Symmetry sectors of spinless fermions on an open ladder of three rungs

The bonds ⟨ij⟩ are 1–2, 1–3, 2–4, 3–4, 3–5, 4–6, 5–6. N fermions have H = Σ [V nᵢnⱼ − t(cᵢ†cⱼ + cⱼ†cᵢ)]. Enclose the lowest eigenvalue E₀, and find its symmetry, for
  (a) N = 2; t = 1; V = 2 on 1–2, 5–6 and 1 elsewhere
  (b) N = 2; t = 3; V = −2
  (c) N = 2; t = 1 on 3–4 and 2 elsewhere; V = 1 on 1–2, 3–4, 5–6 and −2 elsewhere

Bounds are rounded outwards (lower ones down, upper ones up).

(a) Label each site by its occupation, and order the creation operators by site. A symmetry relabels them, and reordering gives a sign. Split the 15 states by their signs under the site swap (1 2)(3 4)(5 6) and the site swap (1 6)(2 5)(3 4). In a sector, the amplitudes of a few configurations fix the rest, and each row below gives Hψ at one of them.

Sector (+ +), on 101000, 100100: [[1, −2], [−2, 0]]. Each diagonal entry, less the sizes of the rest of its row, gives the start of a Gershgorin disc: −1, −2. So no level is below −2.

Sector (+ −), on 101000, 100100, 100010, 100001: [[1, −2, −1, 0], [−2, 0, 0, −1], [−2, 0, 0, −2], [0, −2, −2, 0]]. Its characteristic polynomial is x⁴ − x³ − 12x² + 6x + 4. At x = −3.21 − u, it is u⁴ + 13.84u³ + 59.4546u² + 80.17…u + 0.341…, which has no zero for u ≥ 0, and at x = −3.2 it has the other sign, −0.4544. So the lowest root lies between −3.21 and −3.2.

Sector (− +), on 110000, 101000, 100100, 100010: [[2, 0, −2, 0], [0, 1, 0, −1], [−1, 0, 0, 0], [0, −2, 0, 0]]. Gershgorin's discs start at 0, 0, −1, −2. So no level is below −2.

Sector (− −), on 110000, 101000, 100100, 100001, 001100: [[2, 0, −2, 0, 0], [0, 1, 0, 0, 0], [−1, 0, 0, −1, −1], [0, 0, −2, 0, 0], [0, 0, −4, 0, 1]]. Gershgorin's discs start at 0, 1, −3, −2, −3. So no level is below −3.

So −3.21 ≤ E₀ ≤ −3.2, in sector (+ −). Every level of the other sectors is at least 0.20 higher. A bound from the fully symmetric sector alone would have been false.

(b) Split the 15 states by their signs under the site swap (1 2)(3 4)(5 6) and the site swap (1 6)(2 5)(3 4).

Sector (+ +), on 101000, 100100: [[−2, −6], [−6, 0]]. Gershgorin's discs start at −8, −6. So no level is below −8.

Sector (+ −), on 101000, 100100, 100010, 100001: [[−2, −6, −3, 0], [−6, 0, 0, −3], [−6, 0, 0, −6], [0, −6, −6, 0]]. Its polynomial is x⁴ + 2x³ − 108x² − 108x + 324. At x = −10.82 − u, it is u⁴ + 41.28u³ + 529.5144u² + 2135.33…u + 21.24…, and at x = −10.81 it is about −0.060. So the lowest root lies between −10.82 and −10.81.

Sector (− +), on 110000, 101000, 100100, 100010: [[−2, 0, −6, 0], [0, −2, 0, −3], [−3, 0, 0, 0], [0, −6, 0, 0]]. Gershgorin's discs start at −8, −5, −3, −6. So no level is below −8.

Sector (− −), on 110000, 101000, 100100, 100001, 001100: [[−2, 0, −6, 0, 0], [0, −2, 0, 0, 0], [−3, 0, 0, −3, −3], [0, 0, −6, 0, 0], [0, 0, −12, 0, −2]]. Its polynomial is x⁵ + 6x⁴ − 60x³ − 316x² − 432x − 144 = (x + 2)²(x³ + 2x² − 72x − 36). At x = −9.4 − u, x³ + 2x² − 72x − 36 is −(u³ + 26.2u² + 155.48u + 13.064), and at x = −9.3 it is 2.223. The factor x + 2 vanishes at −2. So the lowest root lies between −9.4 and −9.3.

So −10.82 ≤ E₀ ≤ −10.81, in sector (+ −). Every level of the other sectors is at least 1.41 higher. A bound from the fully symmetric sector alone would have been false.

(c) Split the 15 states by their signs under the site swap (1 2)(3 4)(5 6) and the site swap (1 6)(2 5)(3 4).

Sector (+ +), on 101000, 100100: [[−2, −3], [−3, 0]]. Gershgorin's discs start at −5, −3. So no level is below −5.

Sector (+ −), on 101000, 100100, 100010, 100001: [[−2, −3, −2, 0], [−3, 0, 0, −2], [−4, 0, 0, −4], [0, −4, −4, 0]]. Its polynomial is x⁴ + 2x³ − 41x² − 48x + 16. At x = −6.9 − u, it is u⁴ + 25.6u³ + 203.26u² + 510.576u + 4.8841, and at x = −6.89 it is about −0.20. So the lowest root lies between −6.9 and −6.89.

Sector (− +), on 110000, 101000, 100100, 100010: [[1, 0, −4, 0], [0, −2, 1, −2], [−2, 1, 0, 0], [0, −4, 0, 0]]. Gershgorin's discs start at −3, −5, −3, −4. So no level is below −5.

Sector (− −), on 110000, 101000, 100100, 100001, 001100: [[1, 0, −4, 0, 0], [0, −2, 1, 0, 0], [−2, 1, 0, −2, −2], [0, 0, −4, 0, 0], [0, 0, −8, 0, 1]]. Its polynomial is x⁵ − 36x³ − 20x² + 71x − 16 = (x − 1)(x⁴ + x³ − 35x² − 55x + 16). At x = −5.5 − u, x⁴ + x³ − 35x² − 55x + 16 is u⁴ + 21u³ + 130u² + 244.75u + 8.4375, and at x = −5.4 it is −14.7584. The factor x − 1 vanishes at 1. So the lowest root lies between −5.5 and −5.4.

So −6.9 ≤ E₀ ≤ −6.89, in sector (+ −). Every level of the other sectors is at least 1.39 higher. A bound from the fully symmetric sector alone would have been false.